The saturation field of the spin-1 XXZ sawtooth chain with single-ion anisotropy

Each cell n ∈ ℤ has spins aₙ and bₙ of length 1 (ħ = 1), and

H = H₀ − h Sᶻ_total, with H₀ = Σₙ [aˣₙbˣₙ + aʸₙbʸₙ + bˣₙaˣₙ₊₁ + bʸₙaʸₙ₊₁ + 2 (aᶻₙbᶻₙ + bᶻₙaᶻₙ₊₁) + 0.5 (aˣₙaˣₙ₊₁ + aʸₙaʸₙ₊₁) + aᶻₙaᶻₙ₊₁ − (aᶻₙ)² − (bᶻₙ)²].

Bracket h_sat, the least h at which the polarized state is a ground state.

Bounds and percentage ranges are rounded outwards (lower ends down, upper ends up). Excesses come from the printed numbers.

The polarized state has ⟨H₀⟩ = 2 × 2 × 1 + 1 − 2 × 1 = 3 per cell. A magnon (one spin lowered by a step) of momentum k costs an eigenvalue of h + T, where the Hermitian matrix T has

T_aa = −5 + cos k, T_bb = −3, T_ab = 1 + e^(−ik).

With u = cos k, det(h + T) = h² + uh − 8h − 5u + 13. This is h² − 7h + 8 at k = 0 and (h − 6)(h − 3) at k = π. Over all k, the largest root in h occurs at k = π. Below it a magnon lowers the energy, so h_sat ≥ h₁ = 6, where det(h + T) = u + 1.

For each spin let ν = s − Sᶻ and β = S⁺/√(2s). Then, summing the quadratic form over sites, H = const + β†(h + T)β + V, with

V = Σₙ [2 [ν(aₙ)ν(bₙ) + ν(bₙ)ν(aₙ₊₁)] + ν(aₙ)ν(aₙ₊₁) + (h − 7) ν(aₙ)(ν(aₙ) − 1)/2 + (h − 5) ν(bₙ)(ν(bₙ) − 1)/2].

At h = 6, with |A|² = A†A, β†(h + T)β = Σₙ [(1/6) |a⁺ₙ + 3b⁺ₙ + a⁺ₙ₊₁|² + (1/12) |a⁺ₙ + a⁺ₙ₊₁|²]. Magnons attract through ν(aₙ)(ν(aₙ) − 1), so h₁ might not suffice.

N magnons that change H₀ by E prove h_sat ≥ −E/N. A site named twice is lowered twice. On Bloch sums of the magnon pairs a₁a₁, a₁b₁, a₁a₂ and b₁a₂ with momentum 0, H₀ changes by [[−12, 1, 1, 1], [1, −6, 1, 0.5], [1, 1, −9, 1], [1, 0.5, 1, −6]], with lowest level at most −12.4483, so h_sat ≥ 6.2241, above h₁. Each row below limits the span from the first magnon to the last, in sites ordered a₁, b₁, a₂, …, which cramps the larger N.

N | greatest span | states | momentum | mean span | h_sat ≥ | above h₁?
2 | 48 | 98 | 0 | 0.2 | 6.2550 | yes
3 | 24 | 648 | π | 12.7 | 6.1652 | yes
4 | 12 | 860 | 0 | 7.4 | 6.2457 | yes
5 | 8 | 756 | 0 | 8.0 | 6.0314 | yes
6 | 6 | 432 | 0 | 6.0 | 5.4995 | no

The two magnons favour a₁a₁ (89%), a₁a₂ (6.8%) and a₁b₁ (1.2%), with the rest spread over other configurations.

From above, H is the sum of the translates of

K = aˣ₁bˣ₁ + aʸ₁bʸ₁ + bˣ₁aˣ₂ + bʸ₁aʸ₂ + 2 (aᶻ₁bᶻ₁ + bᶻ₁aᶻ₂) + (1/2) (aˣ₁aˣ₂ + aʸ₁aʸ₂) + aᶻ₁aᶻ₂ − (1/2) [(aᶻ₁)² + (aᶻ₂)²] − (bᶻ₁)² − h[(1/2) (aᶻ₁ + aᶻ₂) + bᶻ₁],

whose polarized state lies below all its states with 1, 2, 3 and 4 magnons beyond h ≈ 6.000, 6.281, 4.817 and 4.143 respectively (no larger number needs more than the highest of these), so h_sat ≤ 6.281. Longer runs of sites, and added terms that cancel between translates, give these upper bounds:

best cluster tried of each length | equal shares | best terms added | excess over 6.2550 | time
a₁b₁a₂ | 6.281 | 6.281 | 0.42% | 0.05 s
a₁…b₂ | 8.360 | 6.276 | 0.34% | 0.1 s
a₁…a₃ | 9.216 | 6.266 | 0.18% | 0.2 s
a₁…b₃ | 8.271 | 6.2644 | 0.15% | 2 s

So 6.2550 ≤ h_sat ≤ 6.2644, which exceeds h₁ by 4.2 to 4.5%. The lower bound comes from the row with N = 2 and greatest span 48, and the upper from the row a₁…b₃, by separate certificates that are not printed.

With coupling g on (aᶻₙ)² + (bᶻₙ)², and 2, 3 and 4 magnons kept within spans of only 32, 16 and 10 sites, which can understate or hide their binding:

g | h₁ | reached at | from 2 to 4 magnons | best upper bound on a₁…b₃
−0.25 | 6.75 | k = π | not needed | 6.7501
−0.5 | 6.5 | k = π | not needed | 6.5001
−1.5 | 5.5 | k = π | 6.2132 (N = 2) | 6.2211
−2 | 5 | k = π | 6.1849 (N = 2) | 6.1912
−3 | 4 | k = π | 6.1472 (N = 2) | 6.1514